Ising model on the sodalite net, with J₁, J₂, J₃ and h

The infinite sodalite net has sites (2,1,0), (1,2,0), (2,0,1), (0,2,1), (1,0,2), (0,1,2), repeated with periods (2,2,2), (2,−2,2) and (−2,2,2), with metric R² = x² + y² + z². Each site has a spin σ = ±1, and H = Σ J σᵢσⱼ − Σ h σᵢ, counting each pair once, with couplings labelled by symmetry class.

class | R² | example | pairs per site
1 | 2 | (2,1,0) to (1,2,0) | 2
2 | 4 | (2,−1,0) to (2,1,0) | 1
3 | 6 | (1,2,0) to (2,0,1) | 4

Bound the ground-state energy per site, E₀, for (J₁, J₂, J₃, h) = (4, 1, 1, 2), (5, 4, 1, 17), (−4, −3, 2, 3), (−8, 5, 3, 3), (−6, 2, 5, 22) and (12, 9, 5, 27).

With spatial averages M = ⟨σ⟩ and C = ⟨σᵢσⱼ⟩, the energy per site is E = 2J₁C₁ + J₂C₂ + 4J₃C₃ − hM. An inequality that holds in every state of a small cluster can be averaged over all the cluster's symmetry images. That makes it a linear constraint on these moments in any configuration, periodic or not. Below, a, b, c, … are the values on a cluster's sites, in order, and brackets give the classes of their pairs. Each step adds a constraint that the last optimum violates, and minimizes E again. The steps were picked from a wider search, with the final certificate known.

For (4, 1, 1, 2), E = −2M + 8C₁ + C₂ + 4C₃. Term by term, E ≥ −15 at the moments (M, C₁, C₂, C₃) = (1, −1, −1, −1).
On the pair a (1,2,0), b (2,0,1) [in class 3], L₁ = ⟨(1−a)(1−b)⟩ = 1 − 2M + C₃ ≥ 0. It was −2 at the last optimum; now linear programming gives E ≥ −13 at (0, −1, −1, −1).
On the triangle a (2,1,0), b (1,2,0), c (2,0,1) [ab, ac in class 1; bc in 3], ⟨(a+b+c)²⟩ = 3 + 4C₁ + 2C₃ ≥ 1, as the sum is odd, so L₂ = 1 + 2C₁ + C₃ ≥ 0. It was −2; now E ≥ −7 at (1, −1, −1, 1).
On (2,−1,0), (2,1,0) [in class 2], L₃ = ⟨(1−a)(1−b)⟩ = 1 − 2M + C₂ ≥ 0. It was −2; now E ≥ −5 at (1, −1, 1, 1).
On a (2,0,−1), b (2,1,0), c (1,2,0), d (3,2,0), e (2,0,1) [ab, bc, bd, be in 1; ae, cd in 2; ac, ad, ce, de in 3], ⟨(a+2b+c+d+e−1)²⟩ = 9 − 12M + 16C₁ + 4C₂ + 8C₃ ≥ 1, so L₄ = 2 − 3M + 4C₁ + C₂ + 2C₃ ≥ 0. It was −2; now E ≥ −13/3 at (−1/3, −1, −1, 1).
On (2,−1,0), (2,1,0), (2,0,1) [ac, bc in 1; ab in 2], (a+b+c)² ≥ 1 gives L₅ = 1 + 2C₁ + C₂ ≥ 0. It was −2, but (−1/3, 0, −1, −1) still reaches −13/3.
On the sites of L₄, ⟨(a+b+c+d+e)²⟩ = 5 + 8C₁ + 4C₂ + 8C₃ ≥ 1, so L₆ = 1 + 2C₁ + C₂ + 2C₃ ≥ 0. It was −2; now E ≥ −4 at (0, −1/2, 0, 0).
The certificate is E + 4 = (7/3)L₂ + (2/3)L₄ + (1/6)L₅ + (1/6)L₆, in which no term is negative. From above, a search of periodic cells suggests σ = −1 only at (1,0,−2), (2,0,−1), (0,2,−1), (1,−2,0), (−2,1,0), (3,2,0), (2,3,0), (2,0,1), (0,2,1), (0,−1,2), (3,0,2), (0,1,2), with periods (4,4,0), (4,0,4), (0,4,4) (24-site cell). Per cell 36 of 48, 12 of 24 and 48 of 96 pairs are antiparallel, which matches the optimum, so E₀ = −4.
Relative to the ordering energy (a uniformly random configuration’s energy minus this one’s), 4, the gap went 275%, 225%, 75%, 25%, 8.3%, 8.3%, 0, and dropping one constraint reopens it to 58% (L₂), 25% (L₄), 8.3% (L₅) or 8.3% (L₆). For general couplings the multipliers are (3J₁ − 3J₂ − h)/3 on L₂, h/3 on L₄, (3J₁ + 3J₂ − 12J₃ − h)/6 on L₅ and (3J₂ + 12J₃ − 3J₁ − h)/6 on L₆. Varying h alone, the proof holds for 0 ≤ h ≤ 3. Above 3 the structure is beaten by σ = −1 only where z ≡ 1 mod 2 (6-site cell), with moments (1/3, −1/3, 1, −1/3).

For (5, 4, 1, 17), E = −17M + 10C₁ + 4C₂ + 4C₃. With L₁ to L₆, E ≥ −14 at (1, −1/2, 1, 1).
On (2,1,0), (1,2,0) [in class 1], L₇ = ⟨(1−a)(1−b)⟩ = 1 − 2M + C₁ ≥ 0. It was −3/2; now E ≥ −103/11 at (5/11, −1/11, −1/11, −1/11).
On the tetrahedron a (2,0,−1), b (2,1,0), c (1,2,0), d (2,0,1) [ab, bc, bd in 1; ad in 2; ac, cd in 3], ⟨(a+b+c+d−1)²⟩ = 5 − 8M + 6C₁ + 2C₂ + 4C₃ ≥ 1, so L₈ = 2 − 4M + 3C₁ + C₂ + 2C₃ ≥ 0. It was −4/11; now E ≥ −9 at (1/3, −1/3, −1/3, 1/3).
On the square a (2,0,−1), b (2,−1,0), c (2,1,0), d (2,0,1) [ab, ac, bd, cd in 1; ad, bc in 2], ⟨(a+b+c+d−1)²⟩ = 5 − 8M + 8C₁ + 4C₂ ≥ 1, so L₉ = 1 − 2M + 2C₁ + C₂ ≥ 0. It was −2/3; now E ≥ −17/2 at (1/2, 0, 0, 0).
On the sites of L₄, ⟨(a+b+c+d+e−2)²⟩ = 9 − 20M + 8C₁ + 4C₂ + 8C₃ ≥ 1, so L₁₀ = 2 − 5M + 2C₁ + C₂ + 2C₃ ≥ 0. It was −1/2; now E ≥ −23/3 at (1/3, −1/3, 1/3, 0).
The certificate is E + 23/3 = (1/6)L₄ + (5/3)L₇ + 2L₉ + (11/6)L₁₀. Take σ = −1 only where 3x + z ≡ 1, 7 mod 8 (12-site cell). Per cell 16 of 24, 4 of 12 and 24 of 48 pairs are antiparallel, which matches the optimum, so E₀ = −23/3.
Relative to the ordering energy, 23/3, the gap went 83%, 22%, 17%, 11%, 0, and dropping one constraint reopens it to 17% (L₇), 17% (L₉) or 11% (L₁₀). Dropping just L₄ costs nothing. As C₃ = (1/4)L₄ − (1/2)L₇ − (1/2)L₉ + (1/4)L₁₀, any configuration within ε of E₀ has −(3/10)ε ≤ C₃ ≤ (3/2)ε.

For (−4, −3, 2, 3), E = −3M − 8C₁ − 3C₂ + 8C₃. With L₁ to L₁₀, E ≥ −19 at (0, 1, 1, −1).
On the sites of L₂, (b+c−a)² ≥ 1 gives L₁₁ = 1 − 2C₁ + C₃ ≥ 0. It was −2; now E ≥ −11 at (0, 0, 1, −1).
On (1,2,0), (2,0,1), (0,1,2) [all pairs in class 3], (a+b+c)² ≥ 1 gives L₁₂ = 1 + 3C₃ ≥ 0. It was −2; now E ≥ −28/3 at (1/3, 1/3, 1, −1/3).
The certificate is E + 28/3 = (3/2)L₁ + 4L₁₁ + (5/6)L₁₂ + 3(1 − C₂). Take σ = −1 only where z ≡ 0 mod 4 (12-site cell). Per cell 8 of 24, 0 of 12 and 32 of 48 pairs are antiparallel, which matches the optimum, so E₀ = −28/3.
Relative to the ordering energy, 28/3, the gap went 104%, 18%, 0, and dropping one constraint reopens it to 8.6% (L₁), 57% (L₁₁) or 18% (L₁₂). The simpler choice of σ = +1 everywhere has moments (1, 1, 1, 1), so the certificate's nonzero term is L₁₂ = 4, and it lies (5/6)·4 = 10/3 above the lower bound.

For (−8, 5, 3, 3), E = −3M − 16C₁ + 5C₂ + 12C₃. With L₁ to L₁₂, E ≥ −43/3 at (0, 1/3, −1, −1/3).
On (2,−1,0), (2,1,0), (1,0,2) [ab in 2; ac, bc in 3], (a+b+c)² ≥ 1 gives L₁₃ = 1 + C₂ + 2C₃ ≥ 0. It was −2/3; now E ≥ −13 at (0, 1/2, −1, 0).
On the sites of L₅, (a+b−c)² ≥ 1 gives L₁₄ = 1 − 2C₁ + C₂ ≥ 0. It was −1; now E ≥ −12 at (1/3, 1/3, −1/3, −1/3).
On the sites of L₄, ⟨(a−b+c+d+e)²⟩ = 5 − 8C₁ + 4C₂ + 8C₃ ≥ 1, so L₁₅ = 1 − 2C₁ + C₂ + 2C₃ ≥ 0. It was −2/3; now E ≥ −19/2 at (1/2, 1/2, 0, 0).
On a (1,0,−2), b (3,0,−2), c (2,0,−1), d (0,2,−1), e (4,2,−1), f (2,−1,0), g (2,1,0), k (1,2,0), l (3,2,0), m (2,3,0), o (2,0,1), p (0,2,1), r (4,2,1), s (1,0,2), t (3,0,2), add these lines, whose means follow the arrows:
  −(a + b + d + e + f + m + p + r + s + t) → −10M
  −(ac + bc + cf + dk + el + fo + km + kp + lm + lr + os + ot) − 2(cg + gk + gl + go) → −20C₁
  ab + co + dp + er + fg + gm + kl + st → 8C₂
  ad + af + ag + be + bf + bg + ck + cl + dg + dm + eg + em + fs + ft + gp + gr + gs + gt + ko + lo + mp + mr + ps + rt → 24C₃
Over 2¹⁵ states the least sum is −14, so L₁₆ = 7 − 5M − 10C₁ + 4C₂ + 12C₃ ≥ 0. It was −1/2; now E ≥ −46/5 at (2/5, 1/2, 0, 0).
On the sites of L₄, ⟨(a−2b+c+d+e−1)²⟩ = 9 − 4M − 16C₁ + 4C₂ + 8C₃ ≥ 1, so L₁₇ = 2 − M − 4C₁ + C₂ + 2C₃ ≥ 0. It was −2/5; now E ≥ −17/2 at (1/4, 3/8, 1/4, −1/4).
The certificate is E + 17/2 = L₁₁ + (9/4)L₁₅ + (1/4)L₁₆ + (7/4)L₁₇. Take σ = −1 only at (1,0,−2), (3,0,−2), (0,3,−2), (2,0,−1), (0,2,1), (1,0,2), (0,1,2), (0,3,2), (0,2,3), (2,0,5), with periods (4,0,0), (0,4,0), (0,0,8) (24-site cell). Per cell 16 of 48, 8 of 24 and 64 of 96 pairs are antiparallel, and the moments are (1/6, 1/3, 1/3, −1/3), so −17/2 ≤ E₀ ≤ −49/6. The gap, (1/4)·(1/6) + (7/4)·(1/6) = 1/3, comes from L₁₆ = 1/6 and L₁₇ = 1/6. The search did not close it.
Relative to the ordering energy, 49/6, the gap went 76%, 59%, 47%, 16%, 13%, 4.1%, and dropping one constraint widens it to 6.1% (L₁₁), 22% (L₁₅), 6.1% (L₁₆) or 13% (L₁₇). The simpler choice of σ = −1 only where x + y + z ≡ 0 mod 3 (18-site cell) has moments (1/3, 1/3, −1/3, 0), so the certificate's nonzero terms are L₁₁ = 1/3 and L₁₆ = 2/3, and it lies 1/3 + (1/4)·(2/3) = 1/2 above the lower bound.

For (−6, 2, 5, 22), E = −22M − 12C₁ + 2C₂ + 20C₃. With L₁ to L₁₇, E ≥ −17 at (1/3, 1/3, 1/2, −1/3).
On a (−1,−2,0), b (1,−2,0), c (−2,−1,0), d (2,−1,0), e (−2,1,0), f (2,1,0), g (−1,2,0), k (1,2,0), l (0,−2,1), m (−2,0,1), o (2,0,1), p (0,2,1), r (0,−1,2), s (−1,0,2), t (1,0,2), u (0,1,2), add:
  −(l + m + o + p) − 2(a + b + c + d + e + f + g + k) − 3(r + s + t + u) → −32M
  −2(ac + bd + eg + fk) − 3(al + bl + cm + do + em + fo + gp + kp + lr + ms + ot + pu) → −44C₁
  2(ab + ce + df + gk) → 8C₂
  3(ar + br + cs + dt + es + ft + gu + ku) + 2(am + bo + cl + dl + ep + fp + gm + ko) + ls + lt + mr + mu + or + ou + ps + pt → 48C₃
Over 2¹⁶ states the least sum is −36, so L₁₈ = 9 − 8M − 11C₁ + 2C₂ + 12C₃ ≥ 0. It was −1/3; now E ≥ −50/3 at (1/3, 1/3, 2/3, −1/3).
The certificate is E + 50/3 = 7L₁ + (1/2)L₁₁ + (1/6)L₁₂ + L₁₈. Take σ = −1 only at (1,0,−2), (0,1,−2), (0,3,−2), (0,2,1), (3,0,2), (0,1,2), (0,3,2), (0,2,3), with periods (0,4,0), (4,0,4), (4,0,−4) (24-site cell). Per cell 16 of 48, 4 of 24 and 64 of 96 pairs are antiparallel, which matches the optimum, so E₀ = −50/3.
Relative to the ordering energy, 50/3, the gap went 2.0%, 0, and dropping one constraint reopens it to 20% (L₁), 0.36% (L₁₁), 1.3% (L₁₂) or 2.0% (L₁₈). For general couplings the multipliers are (h − 4J₂)/2 on L₁, (−4J₁ − 11J₂)/4 on L₁₁, (4J₁ − 5J₂ + 16J₃ − 2h)/12 on L₁₂ and J₂/2 on L₁₈. Varying h alone, the proof holds for 8 ≤ h ≤ 23.

For (12, 9, 5, 27), E = −27M + 24C₁ + 9C₂ + 20C₃. With L₁ to L₁₈, E ≥ −244/15 at (1/5, −1/5, 1/15, −1/3).
On a cluster of 14 sites, optimized weights (not listed), checked on all 2¹⁴ states, give L₁₉ = 61 − 97M + 82C₁ + 35C₂ + 85C₃ ≥ 0. It was −4/5; now E ≥ −404/25 at (1/5, −1/5, −1/25, −7/25).
The certificate is E + 404/25 = (11/5)L₄ + (16/25)L₆ + (112/75)L₁₀ + (2/15)L₁₉. Take σ = −1 only at (0,1,−2), (2,0,−1), (0,2,−1), (2,1,0), (−3,2,0), (0,−2,1), (−2,0,1), (0,2,1), (2,4,1), (1,−4,2), (0,−1,2), (3,0,2), (0,1,2), (4,1,2), (4,3,2), (1,4,2), (6,0,3), (2,1,4), (2,0,5), (0,1,6), with periods (6,2,−2), (2,2,6), (−2,6,2) (48-site cell). Per cell 60 of 96, 28 of 48 and 112 of 192 pairs are antiparallel, and the moments are (1/6, −1/4, −1/6, −1/6), so −404/25 ≤ E₀ ≤ −46/3. The gap, (112/75)·(1/6) + (2/15)·(13/3) = 62/75, comes from L₁₀ = 1/6 and L₁₉ = 13/3. The search did not close it.
Relative to the ordering energy, 46/3, the gap went 6.1%, 5.4%, and dropping one constraint widens it to 5.8% (L₄), 5.7% (L₆) or 6.1% (L₁₉). Dropping just L₁₀ costs nothing. The simpler choice of σ = −1 only where z ≡ 1 mod 2 (6-site cell) has moments (1/3, −1/3, 1, −1/3), so the certificate's nonzero terms are L₆ = 2/3 and L₁₉ = 8, and it lies (16/25)·(2/3) + (2/15)·8 = 112/75 above the lower bound.

The searches whose results were kept took 3 s.